Lower bounds from smaller clusters, for charges (−1, −2, +2, +2, −1) of masses (3, 3, 2, 1.5, 1) in a plane

Five point charges move in a continuous plane, with H = Σ pᵢ²/2mᵢ + Σᵢ<ⱼ qᵢqⱼ/rᵢⱼ and ħ = 1. Particles 1 to 5 have charges −1, −2, +2, +2, −1 and masses 3, 3, 2, 1.5, 1. E is the bottom of the spectrum, at zero total momentum. Labels such as 13 name groups of particles. Bound E by splitting H.

Bounds are rounded outwards (lower ones down, upper ones up), with each ν in the sums over pairs rounded down. Gaps, and percentages of them, come from the printed numbers.

If H is split into pieces, E is at least the sum of their ground energies. An attraction −g/r with kinetic energy νk²/2, where the momentum k is conjugate to the separation, has the ground energy −2g²/ν. An isolated pair has ν = 1/mᵢ + 1/mⱼ:
attracting pairs | g | ν | energy alone
13 | 2 | 5/6 | −9.6
14 | 2 | 1 | −8
23 | 4 | 5/6 | −38.4
24 | 4 | 1 | −32
35 | 2 | 1.5 | −16/3
45 | 2 | 5/3 | −4.8

Drop the repulsions (12, 15, 25, 34) and divide each particle's kinetic energy equally among its attractions. Rounded down, the pairs get ν₁₃ = ν₂₃ = 1/3; ν₁₄ = ν₂₄ = 7/18; ν₃₅ = 2/3; ν₄₅ = 13/18, so E ≥ −2[4/(1/3) + 4/(7/18) + 16/(1/3) + 16/(7/18) + 4/(2/3) + 4/(13/18)] ≥ −245.94. Better, particle 1 gives 0.59 to 13 and 0.41 to 14; 2 gives 0.66 to 23 and 0.34 to 24; 3 gives 0.22 to 13 and 0.78 to 23; 4 gives 0.25 to 14 and 0.75 to 24; 5 gives 0.5 to 35 and 0.5 to 45. Then ν₁₃ = 0.3066; ν₁₄ = 0.3033; ν₂₃ = 0.61; ν₂₄ = 0.6133; ν₃₅ = ν₄₅ = 0.5, and E ≥ −2[4/0.3066 + 4/0.3033 + 16/0.61 + 16/0.6133 + 2 × 4/0.5] ≥ −189.11.

At zero total momentum p₁ can be eliminated, and any combination Σcₙpₙ with cⱼ − cᵢ = 1 (and c₁ = 0) is conjugate to the separation of i and j. A semidefinite program picks
k₁₃ = 0.678p₂ + p₃ + 0.548p₄ + 0.614p₅, ν₁₃ = 0.467
k₁₄ = 0.583p₂ + 0.484p₃ + p₄ + 0.55p₅, ν₁₄ = 0.496
k₂₃ = −0.466p₂ + 0.534p₃ − 0.185p₄ − 0.011p₅, ν₂₃ = 0.725
k₂₄ = −0.388p₂ − 0.169p₃ + 0.612p₄ + 0.003p₅, ν₂₄ = 0.82
k₃₅ = −0.024p₂ − 0.157p₃ + 0.03p₄ + 0.843p₅, ν₃₅ = 0.733
k₄₅ = −0.015p₂ + 0.025p₃ − 0.197p₄ + 0.803p₅, ν₄₅ = 0.75
To three decimals, Σνk² is 0.665p₂² + 0.832p₃² + 0.998p₄² + 1.331p₅² + 0.665p₂·p₃ + 0.664p₂·p₄ + 0.665p₂·p₅ + 0.665p₃·p₄ + 0.664p₃·p₅ + 0.666p₄·p₅, and twice the kinetic energy is 0.667p₂² + 0.833p₃² + p₄² + 1.333p₅² + 0.667p₂·p₃ + 0.667p₂·p₄ + 0.667p₂·p₅ + 0.667p₃·p₄ + 0.667p₃·p₅ + 0.667p₄·p₅. Unrounded, the latter minus the former is positive semidefinite. So E ≥ −2[4/0.467 + 4/0.496 + 16/0.725 + 16/0.82 + 4/0.733 + 4/0.75] ≥ −138.01.

A triple can also keep part of a repulsion. Each takes a positive part of the kinetic form, which fixes its three ν (rounded here, with their shares of the isolated values; the rest of each is spent in triples that lack that pair). Its energy is at least inf (hφ)/φ for its Hamiltonian h and any φ > 0 (Barta). Here log φ is a polynomial of 255 terms in compactified distances, and Bernstein expansions verify the infimum. With optimized shares:
134: potential −0.46/r₁₃ − 0.54/r₁₄ + 0.56/r₃₄, with ν₁₃ = 0.1591 (19%), ν₁₄ = 0.1950 (20%), ν₃₄ = 0.0156 (1.3%). Its pair 14 alone would have −2.991, and the triple is above −3.371.
234: potential −2.56/r₂₃ − 3/r₂₄ + 3.44/r₃₄, with ν₂₃ = 0.4915 (59%), ν₂₄ = 0.6569 (66%), ν₃₄ = 0.3527 (30%). Its pair 24 alone would have −27.40, and the triple is above −27.854.
123: potential −1.38/r₁₃ − 0.8/r₂₃ + 1.22/r₁₂, with ν₁₃ = 0.4249 (51%), ν₂₃ = 0.1814 (22%), ν₁₂ = 0.0896 (13%). Its pair 13 alone would have −8.964, and the triple is above −9.101.
135: potential −0.16/r₁₃ − 0.32/r₃₅ + 0.25/r₁₅, with ν₁₃ = 0.04836 (5.8%), ν₃₅ = 0.15505 (10%), ν₁₅ = 0.06558 (4.9%). Its pair 35 alone would have −1.321, and the triple is above −1.342.
235: potential −0.64/r₂₃ − 1.68/r₃₅ + 1.24/r₂₅, with ν₂₃ = 0.1424 (17%), ν₃₅ = 0.7869 (52%), ν₂₅ = 0.3545 (27%). Its pair 35 alone would have −7.173, and the triple is above −7.293.
124: potential −0.98/r₁₄ − 0.56/r₂₄ + 0.78/r₁₂, with ν₁₄ = 0.3487 (35%), ν₂₄ = 0.1649 (16%), ν₁₂ = 0.0556 (8.3%). Its pair 14 alone would have −5.508, and the triple is above −5.724.
145: potential −0.48/r₁₄ − 0.92/r₄₅ + 0.75/r₁₅, with ν₁₄ = 0.1589 (16%), ν₄₅ = 0.4677 (28%), ν₁₅ = 0.1588 (12%). Its pair 45 alone would have −3.619, and the triple is above −3.677.
245: potential −0.44/r₂₄ − 1.08/r₄₅ + 0.76/r₂₅, with ν₂₄ = 0.1228 (12%), ν₄₅ = 0.5445 (33%), ν₂₅ = 0.2068 (16%). Its pair 45 alone would have −4.284, and the triple is above −4.355.
No attraction goes to 345. So E ≥ −3.371 − 27.854 − 9.101 − 1.342 − 7.293 − 5.724 − 3.677 − 4.355 ≥ −62.72.

From above, 300 correlated Gaussians give E ≤ −51.83, in ball arithmetic. Relative to that energy:
pieces | E ≥ | gap | seconds
pairs, equal shares | −245.94 | 375% | –
pairs, tuned shares | −189.11 | 265% | –
pairs, mixed momenta | −138.01 | 166% | 0.04
triples | −62.72 | 21% | 410
Thus −62.72 ≤ E ≤ −51.83, from the row for triples. Triples close 87% of the gap that pairs leave.

The rest is uncertified. The triples' own trial energies add up to −61.72, so up to about 9.2% of their gap comes from bounding them, and the rest from the splitting. With the repulsions dropped, the best triples would give about −132. In the Gaussian state the repulsion is 11.5 (12), 2.99 (15), 6.46 (25) and 22.8 (34), or 51% of the pairs' gap of 86.18. Each triple's mean in that state exceeds its bound. The last column is the loss, relative to |E|, of the best splitting without that triple and its copies.
triple | mean | excess, over all copies | loss without it
134 | −2.017 | 1.354 | 1.4%
234 | −25.543 | 2.311 | 37%
123 | −7.369 | 1.732 | 7.8%
135 | −0.813 | 0.529 | under 0.5%
235 | −6.119 | 1.174 | 4.1%
124 | −4.201 | 1.523 | 3.1%
145 | −2.464 | 1.213 | 1.1%
245 | −3.312 | 1.043 | 1.7%

The relaxations' optimal ⟨1/r⟩, beside the Gaussian state's:
pairs | coupling | pairs' optimum | triples' optimum | Gaussians
12 | +2 | dropped | 4.5 | 5.73
13 | −2 | 17.1 | 9.1 | 7.12
14 | −2 | 16.1 | 8.6 | 7.38
15 | +1 | dropped | 2.5 | 2.99
23 | −4 | 22.1 | 13 | 15.8
24 | −4 | 19.5 | 11 | 10.2
25 | +2 | dropped | 3.0 | 3.23
34 | +4 | dropped | 4.0 | 5.70
35 | −2 | 10.9 | 5.7 | 3.55
45 | −2 | 10.7 | 5.5 | 3.73